Stability against breakup of charges (+3, −2, +3, −2) of masses (10, 10, 2, 1)

Four point charges move in continuous three-dimensional space, with H = Σ pᵢ²/2mᵢ + Σᵢ<ⱼ qᵢqⱼ/rᵢⱼ and ħ = 1. Particles 1 to 4 have charges +3, −2, +3, −2 and masses 10, 10, 2, 1. E is the bottom of the spectrum, at zero total momentum. Labels such as 12 name groups of particles. Is there a bound state, and by how much?

All bounds are rounded outwards (lower ones down, upper ones up). Percentages come from the printed numbers and, except the first trial function's, are rounded down.

By the HVZ theorem the continuum starts at the lowest breakup into two fragments. A trial energy proves binding only against lower bounds on those. A fragment with no attraction counts as 0, and a pair with attraction −g/r and ν = 1/mᵢ + 1/mⱼ has −g²/(2ν). Triples are bounded below by a verified local energy (Barta) or by their pairs. Upper bounds come from Gaussians or from their own breakups. Rounded outwards:
12: g = 6, ν = 0.2, energy −90
14: g = 6, ν = 1.1, energy [−16.364, −16.363]
23: g = 6, ν = 0.6, energy −30
34: g = 6, ν = 1.5, energy −12
123: [−90.113, −90.000], not shown to be below its pair 12
124: [−92.101, −91.944], at least 2.1% below its pair 12
134: [−16.390, −16.363], not shown to be below its pair 14
234: [−32.008, −31.929], at least 6.4% below its pair 23

The breakups are:
fragments | their charges | energy
12 + 34 | +1, +1 | −102
124 + 3 | −1, +3 | [−92.101, −91.944]
123 + 4 | +4, −2 | [−90.113, −90.000]
14 + 23 | +1, +1 | [−46.364, −46.363]
234 + 1 | −1, +3 | [−32.008, −31.929]
134 + 2 | +4, −2 | [−16.390, −16.363]
13 + 24 | +6, −4 | 0
The lowest is 12 + 34.

A first trial function is exp(−Σ aᵢⱼrᵢⱼ²), with a₁₂ = 250, a₁₄ = 0.057, a₂₃ = 0.19, a₃₄ = 4.5 and the rest zero. Its kinetic energy is (3/2)Σaν ≈ (3/2)(250 × 0.2 + 0.057 × 1.1 + 0.19 × 0.6 + 4.5 × 1.5) ≈ 85.4. Each ⟨1/r⟩ is √(8/(πΩ)), where Ω is the pair's resistance in a network of conductances aᵢⱼ: Ω₁₂ = 0.003999, Ω₁₃ = 4.063, Ω₁₄ = 4.181, Ω₂₃ = 4.061, Ω₂₄ = 4.179, Ω₃₄ = 0.2201. The potential energy is −6 × 25.23 + 9 × 0.7917 − 6 × 0.7804 − 6 × 0.7919 + 4 × 0.7806 − 6 × 3.401 ≈ −171.0. The total, about −85.6, is 16% short of −102.000.

Sums of such Gaussians, with every aᵢⱼ locally optimized as a random search adds terms, under a growing cap on their widths, give in ball arithmetic the upper bounds U. Margins are relative, and rounded down.
Gaussians | U | margin below −102.000 | seconds
1 | −86.2 | −15.5% | 0.06
3 | −99.3 | −2.65% | 0.2
8 | −101.5 | −0.491% | 0.7
20 | −101.850 | −0.148% | 1.6
60 | −101.912 | −0.0863% | 3.6
200 | −101.971 | −0.0285% | 13

The best U stays 0.029 above the fragments' upper bound, with ⟨r₁₄⟩ = 40 in the last trial state. So no binding is found, though these bounds don't exclude it. A separate splitting of H into triples gives E ≥ −102.17, so the binding energy is at most 0.170.